Bottom of the lowest band, from local energies, in a simple cubic lattice with space group Pn3̄n

A particle in the infinite continuum has H = −∇² + V, where

V = −0.5 C₁ + 0.2 C₂
C₁ = cos 2x + cos 2y + cos 2z
C₂ = sin 4x sin 2y cos z − sin 4x cos y sin 2z + cyclic

Lengths are in units of a/2π and energies of (2πħ/a)²/2m, for a cube of side a. Reciprocal vectors G = (h, j, l) have integer entries, and |G|² = h² + j² + l². Bound the least energy E₀, which is measured from V's mean. “+ cyclic” adds the two images, under x → y → z → x, of all the terms before it in its sum.

Bounds are rounded outwards (lower ones down, upper ones up). Percentages come from the printed numbers.

Term by term V ≥ −(0.5×3 + 0.2×6) = −2.7, and subdividing the cell proves V ≥ v = −1.51. To improve on E₀ ≥ −1.51, write H = (∇ + ∇S)†·(∇ + ∇S) + ε, with S real and periodic. Here ε = V + ∇²S − |∇S|² is the local energy of exp(−S). The first term is nonnegative and annihilates exp(−S), so min ε ≤ E₀ ≤ max ε (Barta).

Build S from C₁. Each symmetrized wave C below has −∇²C = tC, so its coefficient in ∇Cᵢ·∇Cⱼ is that in CᵢCⱼ times (tᵢ + tⱼ − t)/2.

wave | t | size at most
C₁ | 4 | 3
C₂ | 21 | 6
C₃ = cos(2x + 2y) + cos(2x − 2y) + cyclic | 8 | 6
C₄ = cos 4x + cos 4y + cos 4z | 16 | 3

C₁² = 3/2 + C₃ + (1/2) C₄, so |∇C₁|² = 6 − 2 C₄

For S = s₁C₁, ε has mean −6 s₁², and its terms include C₁ times −0.5 − 4 s₁ and C₂ times 0.2.

The coefficient −0.125 would make ∇²S cancel those terms of V. Tuned for a term-by-term estimate, S = −0.12 C₁ gives
ε = −0.0864 − 0.02 C₁ + 0.2 C₂ + 0.0288 C₄.
The waves add up to at most 1.34640 in size, so E₀ ≥ −1.4328.

Tuned for the true minimum, S = −0.13 C₁ gives
ε = −0.1014 + 0.02 C₁ + 0.2 C₂ + 0.0338 C₄.
Subdivision proves −0.6855 ≤ ε ≤ 0.458 everywhere.

Since min ε is concave in S, it can be maximized numerically, and then proved by subdivision. The listed waves join S in order of their terms' sizes in the last ε above. The shortfall is measured from the upper end of −0.09469997 ≤ E₀ ≤ −0.09469996, which Ritz's method and a Schur complement give in 456 fully symmetric functions (the ground state is positive, so it has that symmetry).

waves in S | rounded coefficient of C₁ | E₀ ≥ | relative shortfall | time
C₁ | −0.13 | −0.6855 | 624% | 66 ms
+ C₂, C₄ | −0.12 | −0.1182 | 25% | 0.5 s
+ C₃ | −0.12 | −0.1181 | 25% (little gain) | 0.7 s

Second-order perturbation theory gives −0.5²×(3/2)/4 − 0.2²×(3/4)/21 ≈ −0.09518, which is provably too low, by about 0.51% of |E₀|.

Scale V by λ, and compare the first row's bound and relative shortfall with those of the Schur complement on the 13 functions of least t, which lowers λV among the rest to a floor proved afresh for each λ. Barta's bounds use the unrounded coefficients.

λ | E₀ at most | floor of λV | rounded coefficient in S | Barta | Schur
1 | −0.09469996 | −1.51 | −0.13 | −0.6855 (624%) | −0.09470042 (0.00049%)
4 | −1.38934 | −6.01 | −0.29 | −3.63 (161%) | −1.38977 (0.031%)
16 | −12.94 | −24.1 | −0.55 | −17.4 (34%) | −13.41 (3.6%)

The Schur bound is the higher at each of these depths.